Diamagnetism and the Landau bound combined

(a) A particle in the plane has H = Π² + V, where Π = p − A and ħ = 2m = 1. The field curl A is B = 3r/2 + 8, and V = 4r² − 2/r. Enclose its lowest energy E₀ over all angular momenta.
(b) As in (a), with B = 9r/2 + 8.

Bounds are rounded outwards (lower ones down, upper ones up). Gaps and percentages come from the rounded numbers as printed.

(a) As [Π₁, Π₂] = iB, Π² − B is a square. By the diamagnetic inequality also Π² ≥ div W − W² for any radial field W, with div W = W′ + W/r. Mixing them in shares θ and 1 − θ gives H ≥ U = V + θB + (1 − θ)(div W − W²).

θ = 0 with W = r + 2 has
  U = 4r² − 2/r + (−r² − 4r − 2 + 2/r) = 3r² − 4r − 2
  U + 10/3 = 3r² − 4r + 4/3 = 3(r − 2/3)² ≥ 0
so E₀ ≥ −10/3 > −3.4.

θ = 1/4 with W = r + 8/3 has
  U = 4r² − 2/r + (1/4)(3r/2 + 8) + (3/4)(−r² − 16r/3 − 46/9 + 8/(3r)) = 13r²/4 − 29r/8 − 11/6
  U + 23/8 = 13r²/4 − 29r/8 + 25/24 = (13/4)(r − 29/52)² + 77/2496 ≥ 0
so E₀ ≥ −23/8 > −2.9.

Upper bound. Take A azimuthal, of size r²/2 + 4r. Radial states see the potential r⁴/4 + 4r³ + 20r² − 2/r. Take ψ = (1 + 5r)φ with φ = e^(−5r), so that ψ′/φ = −25r. Averaging over the normalized φ², ⟨rⁿ⁺¹⟩/⟨rⁿ⟩ = (n + 2)/10, so ⟨1/r⟩ = 10, ⟨r⟩ = 1/5, ⟨r²⟩ = 3/50, ⟨r³⟩ = 3/125, ⟨r⁴⟩ = 3/250, ⟨r⁵⟩ = 9/1250 and ⟨r⁶⟩ = 63/12500. Then
  norm = ⟨25r² + 10r + 1⟩ = 3/2 + 2 + 1 = 9/2
  kinetic = ⟨625r²⟩ = 75/2
  potential = ⟨25r⁶/4 + 205r⁵/2 + 2161r⁴/4 + 204r³ + 20r² − 50r − 20 − 2/r⟩ = 63/2000 + 369/500 + 6483/1000 + 612/125 + 6/5 − 10 − 20 − 20 = −73303/2000
and E₀ ≤ (75/2 − 73303/2000)/(9/2) = 1697/9000 < 0.2.

So −2.9 ≤ E₀ ≤ 0.2, a gap of 28% of ⟨Π²⟩ (11.0). Numerically (uncertified) E₀ ≈ 0.005. On the same scale the lower bounds −3.4 and −2.9 miss it by 31% and 26%, and the upper by 1.8%.

(b) θ = 0 with W = r + 2 has
  U = 4r² − 2/r + (−r² − 4r − 2 + 2/r) = 3r² − 4r − 2
  U + 10/3 = 3r² − 4r + 4/3 = 3(r − 2/3)² ≥ 0
so E₀ ≥ −10/3 > −3.34.

θ = 1/4 with W = r + 8/3 has
  U = 4r² − 2/r + (1/4)(9r/2 + 8) + (3/4)(−r² − 16r/3 − 46/9 + 8/(3r)) = 13r²/4 − 23r/8 − 11/6
  U + 5/2 = 13r²/4 − 23r/8 + 2/3 = (13/4)(r − 23/52)² + 77/2496 ≥ 0
so E₀ ≥ −5/2 = −2.5.

Upper bound. Take A azimuthal, of size 3r²/2 + 4r. Radial states see the potential 9r⁴/4 + 12r³ + 20r² − 2/r. Take ψ = (1 + 4r)φ with φ = e^(−5r), so that ψ′/φ = −20r − 1. Averaging over the normalized φ², ⟨rⁿ⁺¹⟩/⟨rⁿ⟩ = (n + 2)/10, so ⟨1/r⟩ = 10, ⟨r⟩ = 1/5, ⟨r²⟩ = 3/50, ⟨r³⟩ = 3/125, ⟨r⁴⟩ = 3/250, ⟨r⁵⟩ = 9/1250 and ⟨r⁶⟩ = 63/12500. Then
  norm = ⟨16r² + 8r + 1⟩ = 24/25 + 8/5 + 1 = 89/25
  kinetic = ⟨400r² + 40r + 1⟩ = 24 + 8 + 1 = 33
  potential = ⟨36r⁶ + 210r⁵ + 1673r⁴/4 + 172r³ + 20r² − 32r − 16 − 2/r⟩ = 567/3125 + 189/125 + 5019/1000 + 516/125 + 6/5 − 32/5 − 16 − 20 = −758989/25000
and E₀ ≤ (33 − 758989/25000)/(89/25) = 66011/89000 < 0.75.

So −2.50 ≤ E₀ ≤ 0.75, a gap of 27% of ⟨Π²⟩ (12.0). Numerically (uncertified) E₀ ≈ 0.552. On the same scale the lower bounds −3.34 and −2.50 miss it by 32% and 25%, and the upper by 1.7%.